Free energy of the spin-½ anisotropic XY ferromagnet in a field on the dice lattice with two types of bond at T = 6

The infinite dice lattice has sites A, B and C in each cell (x,y). With a bare letter meaning cell 0, the bonds of type 1 are the translates of A–B, A–B(−1,0), B–C and B–C(−1,0); those of type 2 are the translates of A–B(0,−1) and B–C(0,−1). Each site has Pauli matrices X, Y, Z, and H is the sum of −2 XᵢXⱼ − YᵢYⱼ over bonds of type 1, −XᵢXⱼ − (1/2) YᵢYⱼ over bonds of type 2 and −2 Zᵢ over sites. Bound f = −T ln tr e^(−H/T) per site.

Bounds are rounded outwards (lower ones down, upper ones up). Gaps and their scale Δ come from the printed numbers, and Δ is rounded up.

Cover the lattice with copies of a tile of N sites. The product of their Gibbs states gives Nf ≤ −T ln tr e^(−H_tile/T) + ⟨cut bonds⟩ (Gibbs–Bogoliubov).

The tile 1 = A, 2 = B, 3 = C has these levels.
even number of ↓: on ↑↑↑, ↑↓↓, ↓↑↓, ↓↓↑, [−6, −1, 0, −1; −1, 2, −3, 0; 0, −3, 2, −3; −1, 0, −3, 2] gives −2√10, −2, 2, 2√10
odd number of ↓: on ↑↑↓, ↑↓↑, ↓↑↑, ↓↓↓, [−2, −3, 0, −1; −3, −2, −3, 0; 0, −3, −2, −1; −1, 0, −1, 6] gives −2√10, −2, 2, 2√10
The trace is 2e^(1.0540926) + 2e^(1/3) + 2e^(−1/3) + 2e^(−1.054093) ≈ 10.66004, and the cut bonds average zero, so f ≤ −4.7330.

These are the bounds from the tiles found to keep the most squared coupling, with times that leave out that search.
N | bonds kept | f ≤ | time
3 | 2 of 6 | −4.7330 | 0.01 s
6 | 6 of 12 | −4.8628 | 0.01 s
9 | 10 of 18 | −4.9064 | 0.06 s

Now order the sites by y, then x, then letter. Give each a shield, a few earlier sites, and let h be its bonds to earlier sites plus its field. By strong subadditivity, f is at least the mean over sites of ⟨h⟩ − T[S(site and shield) − S(shield)]. Each term alone is at least −T ln λmax(R), where R is e^(−h/T) traced over the site.
A has the earlier neighbours B(−1,0), B(0,−1), and R has eigenvalues 2.148, 2.205, 2.383, 2.440. Its shield then grows by C(−1,0), C(0,−1).
B has the earlier neighbours A, C(−1,0), C(0,−1), and R has eigenvalues 2.145, 2.151, 2.251, 2.256, 2.435, 2.453, 2.943, 2.949. Its shield then grows by B(1,−1).
C has the earlier neighbour B, and R has eigenvalues 2.244, 2.269. Its shield then grows by C(1,−1), B(2,−1), B(1,−1).
So −2 ln(2.440 × 2.949 × 2.269) gives f ≥ −5.59. The Markov entropy decomposition instead minimizes that mean over density matrices that agree wherever their images under H's symmetries overlap, with shields grown to k sites. Its gap to the best tiling's f ≤ −4.9064 is given relative to Δ = 0.965, the most that the best lower bound lets f lie below −T ln 2.
k | unknown averages | f ≥ | gap/Δ | time
1 | 74 | −5.3558 | 47% | 0.1 s
2 | 84 | −5.2750 | 38% | 0.1 s
3 | 170 | −5.2260 | 33% | 0.3 s
4 | 620 | −5.1230 | 22% | 2 s

These are some uncertified averages in the density matrices that attain those bounds.
average | k = 1 | k = 2 | k = 4
⟨XX⟩ on A, B | 0.459 | 0.439 | 0.378
⟨YY⟩ on A, B | 0.105 | 0.111 | 0.114
⟨XX⟩ on A, B(0,−1) | 0.456 | 0.391 | 0.284
⟨YY⟩ on A, B(0,−1) | 0.073 | 0.074 | 0.070
⟨Z⟩ on A | 0.262 | 0.271 | 0.279
⟨Z⟩ on B | 0.223 | 0.222 | 0.237
⟨XX⟩ on B(−1,0), B(0,−1) | 0.897 | 0.821 | 0.331
⟨XX⟩ on A, C(−1,0) | 0.854 | 0.707 | 0.219
⟨XX⟩ on A, C(0,−1) | 0.867 | 0.589 | 0.324

With translations as the only lattice symmetry, k = 3 gives −5.2372. For comparison, the high-temperature series −T ln 2 − (23/4)T⁻¹ + (1315/96)T⁻³ is no bound. It is set beside the bounds on f here.
T | k = 3 ≥ | tiles ≤ | series
24 | −16.914 | −16.833 | −16.874
12 | −8.870 | −8.709 | −8.789
6 | −5.226 | −4.906 | −5.054
3 | −3.968 | −3.375 | −3.489
3/2 | −3.775 | −2.933 | −0.814